Which of these lower bounds are real? 6 electrons in 6 orbitals of borinic acid with its H3–B–O–H5 dihedral at 180°

Borinic acid (BH₃O, SMILES BO), with its H3–B–O–H5 dihedral at 180°. Bond lengths in Å: B–O 1.33; B–H4 1.18. We keep 6 electrons in 6 localized RHF/def2-SVP orbitals, and freeze the other 10. Filled in the mean field: 1 = σ(B–O), 2 = σ(B–H4), 3 = p(O). Empty: 4 = p(B), 5 = σ*(B–O), 6 = σ*(B–H4).
H = Σ h_pq E_pq + ½ Σ (pq|rs) (E_pq E_rs − δ_qr E_ps), where E_pq = a†_p↑ a_q↑ + a†_p↓ a_q↓. It is defined by these rounded integrals, in millihartree, with h_pq = h_qp and (pq|rs) = (qp|rs) = (rs|pq). Any others are small, and are set to zero.
h11 = −3871, h22 = −2418, h33 = −3034, h44 = −2181, h55 = −2206, h66 = −1706, h12 = −48, h15 = 319, h16 = 3, h25 = −111, h26 = −177, h34 = 217, h56 = −102
(11|11) = 889, (11|22) = 330, (11|33) = 669, (11|44) = 455, (11|55) = 647, (11|66) = 375, (22|22) = 643, (22|33) = 274, (22|44) = 398, (22|55) = 369, (22|66) = 586, (33|33) = 687, (33|44) = 399, (33|55) = 514, (33|66) = 305, (44|44) = 472, (44|55) = 447, (44|66) = 417, (55|55) = 549, (55|66) = 401, (66|66) = 583
(12|12) = 4, (13|13) = 85, (14|14) = 15, (15|15) = 137, (16|16) = 9, (23|23) = 3, (24|24) = 32, (25|25) = 21, (26|26) = 133, (34|34) = 74, (35|35) = 27, (36|36) = 3, (45|45) = 38, (46|46) = 29, (56|56) = 27
(11|12) = −7, (11|15) = −149, (11|16) = −14, (11|25) = 37, (11|26) = 70, (11|34) = −85, (11|56) = 9, (22|12) = 5, (22|15) = 45, (22|16) = 15, (22|25) = −9, (22|26) = −49, (22|34) = 42, (22|56) = 23, (33|12) = −4, (33|15) = −136, (33|16) = −6, (33|25) = 30, (33|26) = 46, (33|34) = −130, (33|56) = 10, (44|12) = 3, (44|15) = 19, (44|16) = −2, (44|25) = 9, (44|26) = 73, (44|34) = 22, (55|15) = −57, (55|16) = −7, (55|25) = 21, (55|26) = 71, (55|34) = −31, (55|56) = 2, (66|12) = 2, (66|15) = 44, (66|16) = 9, (66|25) = −8, (66|26) = −37, (66|34) = 38, (66|56) = 14
(12|15) = 9, (12|16) = 5, (12|25) = 7, (12|26) = 5, (12|34) = 4, (12|56) = 8, (13|14) = −8, (13|23) = 2, (13|24) = 12, (13|35) = −19, (13|36) = 3, (13|45) = 38, (13|46) = 9, (14|23) = 3, (14|24) = 7, (14|35) = 18, (14|36) = 2, (14|45) = 11, (14|46) = 7, (15|16) = 4, (15|25) = −6, (15|26) = 14, (15|34) = 76, (15|56) = −3, (16|25) = 7, (16|26) = −4, (16|34) = 2, (16|56) = 12, (23|24) = 8, (23|35) = 4, (23|36) = 2, (23|45) = 5, (23|46) = 7, (24|35) = 7, (24|36) = 7, (24|45) = 16, (24|46) = 27, (25|26) = 11, (25|34) = −5, (25|56) = 17, (26|34) = 10, (26|56) = −11, (34|56) = −2, (35|36) = 2, (35|45) = 6, (35|46) = 7, (36|45) = 5, (36|46) = 8, (45|46) = 15

Several shortcuts offer a lower bound on the lowest singlet level without proving a gap. The aim is to refute each with a trial state, or else to prove it properly. The exact low levels and their states were computed first, by diagonalization. No proof relies on them, but they were used to pose the problem, and help to choose where to start and when to stop. A ket such as |2u2d00⟩ is the normalized, spin-adapted configuration with those occupations n1, n2, …, where u and d are single electrons that raise and lower the running spin by ½ (Condon–Shortley phases, creators in orbital order). Numbers are shown rounded, so 0.00 need not be exactly zero, and bounds are rounded outwards. Any number whose inputs aren't all shown comes from unrounded values, and a list of the lowest or largest may stop within a tie.

Setting up
E₁ ≤ E₂ ≤ … are the levels of H on the 175 singlet configurations of 6 electrons.
Measure energies from ⟨222000|H|222000⟩ = 2h11 + 2h22 + 2h33 + (11|11) + (22|22) + (33|33) + 4(11|22) + 4(11|33) + 4(22|33) − 2(12|12) − 2(13|13) − 2(23|23) = −2·3871 − 2·2418 − 2·3034 + 889 + 643 + 687 + 4·330 + 4·669 + 4·274 − 2·4 − 2·85 − 2·3 = −11519. The mean field of |222000⟩, F_pq = h_pq + Σ_r n_r [(pq|rr) − ½(pr|rq)], has F11 = −1073, F22 = −574, F33 = −549, F44 = 202, F55 = 669, F66 = 681, F12 = −60 and F56 = −35, with the rest at most 1 in size.
The lowest diagonal energies:
  |222000⟩ at 0
  ⟨2u2d00|H|2u2d00⟩ = F44 − F22 − (22|44) + 2(24|24) = 202 + 574 − 398 + 2·32 = 442 (σ(B–H4) → p(B))
  ⟨22ud00|H|22ud00⟩ = F44 − F33 − (33|44) + 2(34|34) = 202 + 549 − 399 + 2·74 = 500 (p(O) → p(B))
  ⟨22u0d0|H|22u0d0⟩ = F55 − F33 − (33|55) + 2(35|35) = 669 + 549 − 514 + 2·27 = 758 (p(O) → σ*(B–O))
  |2ud200⟩ at 788

A trial state for E₁
Let ψ be the normalized lowest state in a trial space of selected configurations, with the mean μ (an upper bound), the residual r = (H − μ)ψ and the variance σ² = |r|². Select |222000⟩, |022020⟩, |202002⟩, |u2udd0⟩ and |u2dud0⟩. Their matrix's lower triangle:
  |222000⟩: 0
  |022020⟩: 137, 2608
  |202002⟩: 133, 0, 1658
  |u2udd0⟩: 100.46, 132, 0, 1850.5
  |u2dud0⟩: −94, 0, 0, −146, 1843.5
Then μ = −26.355 and σ² = 11300. Here ψ = 0.99|222000⟩ − 0.08|202002⟩ − 0.05|022020⟩ + 0.05|u2dud0⟩ − 0.05|u2udd0⟩. The trial space holds the lowest configuration and the four that couple to it most. It was picked from eight simple trial spaces, favouring those for which the exact level shows that shortcuts fail. If the first level is E and the second is at least β > μ, then ⟨(H − E)(H − β)⟩ ≥ 0 gives Temple's bound E ≥ μ − σ²/(β − μ), whose last term is the loss.

The shortcuts (none of them proved, with Δ = H_ff − μ)
  (a) Temple's formula with the second Ritz value: β = 1668.17 gives −26.35 − 11300/1694.5 = −33.0
  (b) Temple's formula with the second diagonal energy: β = 442 gives −26.4 − 11300/468 = −50.5
  (c) Weinstein's μ − σ, as some level lies within σ of μ: −26.4 − √11300 = −132.7
  (d) Second order, μ − Σ r²/Δ, as if it overshot: −26.4 − (67²/1239 + 30²/1165 + 27²/1696 + …) = −33.9
  (e) The line through the lowest configuration's and ψ's variance and mean, at zero variance: −26.4·65200/(65200 − 11300) = −31.9

What could they have missed?
A configuration with coupling r that lies Δ higher should lower a state by the gain √(Δ²/4 + r²) − Δ/2. The gains for ψ add up to 7.5, as if its residual lay 11300/7.5 = 1500 above μ, so any β much above 1500 is suspect. But the residual can't warn of a state that ψ barely couples to. Each low configuration, less the gains from those above it:
  |222000⟩: 0 − 35 = −35, with 0.99 in ψ
  |2u2d00⟩: 442 − 56 = 386, with r = 0
  |22ud00⟩: 500 − 137 = 363, with r = −12
  |22u0d0⟩: 758 − 55 = 703, with r = 0

To second order, E₁ ≈ −34. So try to prove E₁ > −132.7, which takes a lower bound on E₁.

A lower bound on E₁
The bootstrap bounds an operator from below by writing it, at fixed electron number and spin, as a constant plus spin-summed squares |O|² = O†O of combinations of aa, a†a† or a†a (the P, Q and G conditions). Its certificates are checked exactly but not printed. The bootstrap of H itself gives E₁ ≥ −37.6. Below, P†_pq creates a normalized singlet pair. In |222000⟩ the squares add up to 37.6, with 18 from densities, 8 from spin densities, 9 from hole pairs and the rest from electron pairs. That includes 16 from 451|E_15 + 0.4E_34 + 0.3(n2 − 2) + 0.3n6 + 0.1E_43 + …|² and 6.0 from 610|P†_22 + 0.2P†_11 + 0.2P†_33 + 0.08P†_66 + …|².

Hence E₁ ≥ −37.6, which is above −50.5. So (b) and (c) are true.

To second order, E₁ ≈ −33.8. So try to prove E₁ < −31.9, which takes an upper bound on E₁.

Improving the trial state for E₁
Each addition cancels its share of σ², but brings new residuals.
Candidates to add:
  |22ud00⟩: r = −0.046·153 − 0.046·131 + 0.994·1.4 = −11.7, Δ = 526, gain 0.26, share 1%
  |220200⟩ (p(O)² → p(B)²): r = 0.994·74 − 0.046·132 = 67.5, Δ = 1239, gain 3.7, share 40%
  |220020⟩: r = 0.994·27 − 0.049·85 + 0.046·58 + 0.046·31 = 26.8, Δ = 1696, gain 0.42, share 6%
  |2uudd0⟩: r = −0.994·20.78 − 0.046·52.5 + 0.046·11.3 = −22.55, Δ = 1251, gain 0.41, share 4.5%
  |202200⟩: r = 0.994·32 − 0.078·29 = 29.5, Δ = 1165, gain 0.75, share 8%
  |2020ud⟩: r = 0.994·16 + 0.078·79 = 22, Δ = 1839, gain 0.26, share 4%
  |02ud20⟩: r = −0.046·303 − 0.0494·134 − 0.0463·132 = −26.7, Δ = 3347, gain 0.21, share 6%
This step's goal is to bring the upper bound on E₁ below −32. Steps of fewer configurations were tried first, but the best of each size falls short of that. Add |22ud00⟩, |220200⟩, |2uudd0⟩ and |202200⟩, the best four of these for μ. Then μ = −32.29 and σ² = 6150. Choosing by gain gives μ = −31.5, σ² = 6360. Choosing by share gives μ = −31.3, σ² = 5930.

Hence E₁ ≤ −32.2, which is below −31.9. So (e) is false.

To second order, E₁ ≈ −34.9. So try to prove E₁ < −33, which takes an upper bound on E₁.

Improving the trial state for E₁
The largest |r| are 36 on |u202d0⟩, 25 on |220020⟩ and 21 on |020220⟩. Totals above each cut:
  above 30: one configuration, gain 0.46, share 21%
  above 20: six configurations, gain 1.5, share 60%
  above 10: 14 configurations, gain 2.3, share 89%
This step's goal is to bring the upper bound on E₁ below −33.1. Of the cuts on |r| that were tried (30 and 20), take the highest that meets the goal. Add all above 20, which takes the trial space from nine to 15 configurations. Then μ = −33.7 and σ² = 2520.

Hence E₁ ≤ −33.7, which is below −33. So (a) is false.

To second order, E₁ ≈ −34.9. So try to prove E₁ < −33.9, which takes an upper bound on E₁.

Improving the trial state for E₁
The largest |r| are 19 on |2udu0d⟩, 19 on |202020⟩ and 17 on |002022⟩. Add all above 10, which takes the trial space from 15 to 23 configurations. Then μ = −34.56 and σ² = 801.

Hence E₁ ≤ −34.5, which is below −33.9. So (d) is false.

Result
So E₁ lies in [−37.6, −34.5], a window of 3.1.
  (a) −33.03: false, by at least 1.4
  (b) −50.5: true, with at least 12 to spare
  (c) −132.7: true, with at least 95 to spare
  (d) −33.9: false, by at least 0.6
  (e) −31.9: false, by at least 2.6
Diagonalization gives E₁ = −34.92 and E₂ = 384 (computed). So (b) reached a true bound from a false β.